Positive kernels for the spin-½ chain with Ising couplings 1/r⁴, short-range XX bonds and short-range Ising bonds

Each site n ∈ ℤ has a spin Sₙ of length ½ (ħ = 1), and

H = Σₙ Σᵣ J(r) SᶻₙSᶻₙ₊ᵣ + Σₙ [2 (SˣₙSˣₙ₊₁ + SʸₙSʸₙ₊₁) + 0.5 SᶻₙSᶻₙ₊₁],

with J(r) = 1/r⁴ for every r ≥ 1. Bound the ground-state energy per site, e, with no cut-off on the range.

Bounds are rounded outwards (lower ones down, upper ones up), and each term of a lower bound, such as the self-energy, is rounded down. Gaps and percentages come from the printed numbers.

For a block of ℓ adjacent spins with total spin T, let Q(ℓ) = (Tᶻ)² ≥ 0. Summed over positions, it holds each pair at distance r < ℓ with weight 2(ℓ − r), and each (Sᶻₙ)² with weight ℓ. Since J = 1, 1/16, 1/81, 1/256, 1/625, 1/1296, … is convex, the numbers a(ℓ) = [J(ℓ − 1) − 2J(ℓ) + J(ℓ + 1)]/2 are positive: a(4) ≈ 0.00307, a(5) ≈ 0.000739, a(6) ≈ 0.000237, a(7) ≈ 0.0000914, …. Per site, the sum of a(ℓ)Q(ℓ) over ℓ ≥ 4 is ½G(0) (Sᶻₙ)² + Σᵣ G(r) SᶻₙSᶻₙ₊ᵣ, where G equals J for r ≥ 3 and continues inwards along a straight line, G(2) = 431/20736, G(1) = 101/3456 and G(0) = 781/20736. G is called a positive kernel because this operator is nonnegative. Odd blocks have half-integer spin and Q ≥ 1/4, so it is even at least (1/4)[a(5) + a(7) + …] ≥ 0.0002.

Taking that operator out of H leaves J − G = 3355/3456 at r = 1 and 865/20736 at r = 2, the short-range terms, and the self-energy −(781/41472) (Sᶻₙ)² = −781/165888. Apart from that constant, this is the sum of the translates of

K = (5083/6912) (Sᶻ₁Sᶻ₂ + Sᶻ₂Sᶻ₃) + (865/20736) Sᶻ₁Sᶻ₃ + Sˣ₁Sˣ₂ + Sʸ₁Sʸ₂ + Sˣ₂Sˣ₃ + Sʸ₂Sʸ₃,

and so at least K's lowest level per site. The sectors of K begin at −0.91191 for total Sᶻ = ±½ (3 states) and 31363/82944 ≈ 0.378 for ±3/2 (1). So e ≥ −0.912 − 0.0048 + 0.0002 = −0.9166.

A matrix-product state of bond dimension 24, with blocks of over 49 spins bounded piecewise by Cauchy–Schwarz, gives e ≤ −0.813. It has ⟨Q(4)⟩ = 0.29, ⟨Q(5)⟩ = 0.32, ⟨Q(6)⟩ = 0.32, ⟨Q(7)⟩ = 0.34 and ⟨Q(12)⟩ = 0.37. Its Σ a(ℓ)[⟨Q(ℓ)⟩ − min Q(ℓ)] over 4 ≤ ℓ ≤ 49 is 0.0010, which is 1% of the gap from −0.813 down to −0.9166.

Using only blocks with ℓ ≥ 6 gives G(0), …, G(4) ≈ 0.00574, 0.00491, 0.00409, 0.00326, 0.00243, so J − G ≈ 0.9951, 0.0584, 0.0091, 0.0015. Sharing each remaining term unevenly among its copies on five spins gives

K = 0.25 Sᶻ₁Sᶻ₂ + 0.49755 Sᶻ₂Sᶻ₃ + 0.49755 Sᶻ₃Sᶻ₄ + 0.25 Sᶻ₄Sᶻ₅ + 0.0584 Sᶻ₂Sᶻ₄ + 0.00455 Sᶻ₁Sᶻ₄ + 0.00455 Sᶻ₂Sᶻ₅ + 0.0015 Sᶻ₁Sᶻ₅ + 0.25 (Sˣ₁Sˣ₂ + Sʸ₁Sʸ₂) + 0.75 (Sˣ₂Sˣ₃ + Sʸ₂Sʸ₃) + 0.75 (Sˣ₃Sˣ₄ + Sʸ₃Sʸ₄) + 0.25 (Sˣ₄Sˣ₅ + Sʸ₄Sʸ₅).

The sectors of K begin at −0.858603 for total Sᶻ = ±½, −0.601 for ±3/2 and 15641/40000 ≈ 0.391 for ±5/2. So e ≥ −0.8587 − 0.0008 (self-energy) − 0.0001 (rounding of the couplings) = −0.8596, leaving out the odd blocks' gain of about 0.00003.

Below, couplings that fit in a cluster are bounded by minimizing over density matrices with equal left and right marginals. The longer ones are each set to their least value, −0.25 J(r), or absorbed in a kernel that equals J at those distances. It is the straight line, or an optimized one that may hold any squares of weighted sums of 25 adjacent spins and reweight the odd blocks. A gap is the distance to −0.813 as a fraction of |e| ≈ 0.813.

spins | ΣJ beyond the cluster | bond by bond | gap | straight line | gap | optimized | gap | its time
3 | 0.020 | −0.921 | 13% | −0.9165 | 13% | −0.9164 | 13% | 0.1 s
4 | 0.0075 | −0.919 | 13% | −0.9165 | 13% | −0.9164 | 13% | 0.1 s
5 | 0.0036 | −0.858 | 5.5% | −0.857 | 5.4% | −0.857 | 5.4% | 0.1 s
6 | 0.0020 | −0.858 | 5.5% | −0.857 | 5.4% | −0.857 | 5.4% | 0.1 s
7 | 0.0012 | −0.838 | 3.1% | −0.838 | 3.1% | −0.838 | 3.1% | 0.3 s
8 | 0.00078 | −0.838 | 3.1% | −0.838 | 3.1% | −0.838 | 3.1% | 3 s

Altogether −0.838 ≤ e ≤ −0.813. The lower bound comes from the table's optimized entry for seven spins, by a separate certificate that is not printed. On eight spins the treatment of the far bonds hardly matters. The kernels there, and the uncertified means of SᶻₙSᶻₙ₊ᵣ, are:

r | J | straight-line G | optimized G | mean with the optimized G | in the trial state
0 | – | 0.00098 | 0.00123 | – | –
1 | 1.0 | 0.00089 | 0.00115 | −0.139 | −0.134
2 | 0.063 | 0.00079 | 0.00107 | 0.044 | 0.040
3 | 0.012 | 0.00070 | 0.00094 | −0.045 | −0.033
4 | 0.0039 | 0.00061 | 0.00080 | 0.030 | 0.019
5 | 0.0016 | 0.00052 | 0.00065 | −0.045 | −0.017
6 | 0.00077 | 0.00043 | 0.00051 | 0.044 | 0.012
7 | 0.00042 | 0.00034 | 0.00038 | −0.139 | −0.011